A biaxial molecular magnet of spin 33/2 in a field along its medium axis: bounds from sums of squares

A giant spin has the anisotropy D S_z² + E′(S_x² − S_y²), with D = 1 and E′ = 0.3, so that y is its easy axis and z its hard one. The Zeeman field is (25, 0, 0). On the 34 states of S = 33/2, with [S_x, S_y] = iS_z,
H = 0.3 S_x² − 0.3 S_y² + S_z² − 25 S_x.
Bound the lowest eigenvalue E.

Bounds are rounded outwards (lower ones down, upper ones up). Gaps and percentages come from the printed numbers, unless stated otherwise.

A coherent state along the unit vector n has ⟨S_x²⟩ = 264 n_x² + 8.25, so ⟨H⟩ = 79.2 n_x² − 79.2 n_y² + 264 n_z² − 412.5 n_x + 8.25. At n = (1, 0, 0), E ≤ −325.05. At the unrounded minimum the curvatures of ⟨H⟩/S are 5.800 and 47.40, so harmonic fluctuations would lower its −325.050 by (√47.40 − √5.800)²/4, to −330.060 (uncertified). With m the projection on the unrounded best n, the states m = 31/2 and 29/2 lie 26.6 and 53.1 above m = 33/2, and |⟨33/2|H|29/2⟩| ≈ 14.9. Mixing m ≥ 29/2 gives E ≤ −328.962, m ≥ 25/2 gives E ≤ −329.779, m ≥ 17/2 gives E ≤ −329.972 and m ≥ 1/2 gives E ≤ −329.976.

Berezin–Lieb. H is an integral over coherent-state projectors, which resolve the identity, of a function found by S_x → 17.5 n_x and S_x² → 17.5·18 n_x² − 8.75. So E is at least that function's minimum on the sphere. The function is 94.5 n_x² − 94.5 n_y² + 315 n_z² − 437.5 n_x − 8.75. Adding 126 (n² − 1) and completing squares, E ≥ −8.75 − 126 − 218.75²/220.5 ≥ −351.77.

Real squares. Adding 0.44 times the Casimir S_x² + S_y² + S_z² = 288.75 gives H + 127.05 = 0.74 S_x² + 0.14 S_y² + 1.44 S_z² − 25 S_x. Completing each square, E ≥ −127.05 − 12.5²/0.74 ≥ −338.20. Equality would need the sharp values S_x ≈ 16.9, S_y = 0 and S_z = 0, against ΔS_y ΔS_z ≥ |⟨S_x⟩|/2 ≈ 8.45.

Complex squares are positive too, and bring in the commutators:
A = 0.759 S_x − 12.26, A†A = 0.576081 S_x² − 18.61068 S_x + 150.3076,
B = 1.459 S_z − 0.48 iS_y, B†B = 0.2304 S_y² + 2.128681 S_z² − 0.70032 S_x.
With 0.459 times the Casimir,
H + 132.53625 = 0.759 S_x² + 0.159 S_y² + 1.459 S_z² − 25 S_x = A†A/0.759 + B†B/1.459 + r S_y² − 12.26²/0.759,
where r = 0.159 − 0.48²/1.459 ≈ 0.0011 > 0. So E ≥ −132.53625 − 12.26²/0.759 ≥ −330.57.

Diagonalization gives E ≤ −329.97609, which is about 4.93 below the best coherent state's −325.050. Gaps are shares of that 4.93. The ground state's unrounded moments give ⟨A†A/0.759⟩ ≈ 0.47, ⟨B†B/1.459⟩ ≈ 0.10 and ⟨r S_y²⟩ ≈ 0.023. The harmonic estimate is too low by 1.7%. The best sums of squares of polynomials of degree d in the spin give these bounds, beside the (uncertified) moments of their dual solutions. Each row has its own certificate, which isn't printed, so d = 1 can beat the rounded squares above.
d | operators | E ≥ | gap | ⟨S_x²⟩ | ⟨S_y²⟩ | ⟨S_z²⟩ | ⟨S_x⟩ | time
1 | 4 | −330.54309 | 12% | 261.53 | 24.56 | 2.66 | 16.17 | 20 ms
2 | 9 | −329.97624 | 0.0030% | 264.39 | 21.24 | 3.11 | 16.24 | 50 ms
exact | – | −329.97610 | – | 264.40 | 21.24 | 3.11 | 16.24 | –

For other spins, with the linear terms multiplied by S/16.5, the energy, that scale and each method's gap are below. The row S = 33/2 uses the figures above, and the others unrounded ones.
S | E ≤ | scale | Berezin–Lieb | real squares | d = 1 | d = 2
4 | −19.01 | 0.972 | 581% | 215% | 43% | ≤0.01%
8 | −77.17 | 2.21 | 488% | 186% | 22% | ≤0.01%
33/2 | −329.97 | 4.93 | 442% | 167% | 12% | 0.0030%
33 | −1322.04 | 10.3 | 419% | 157% | 6.0% | ≤0.01%
66 | −5291.19 | 21.1 | 406% | 152% | 3.1% | ≤0.01%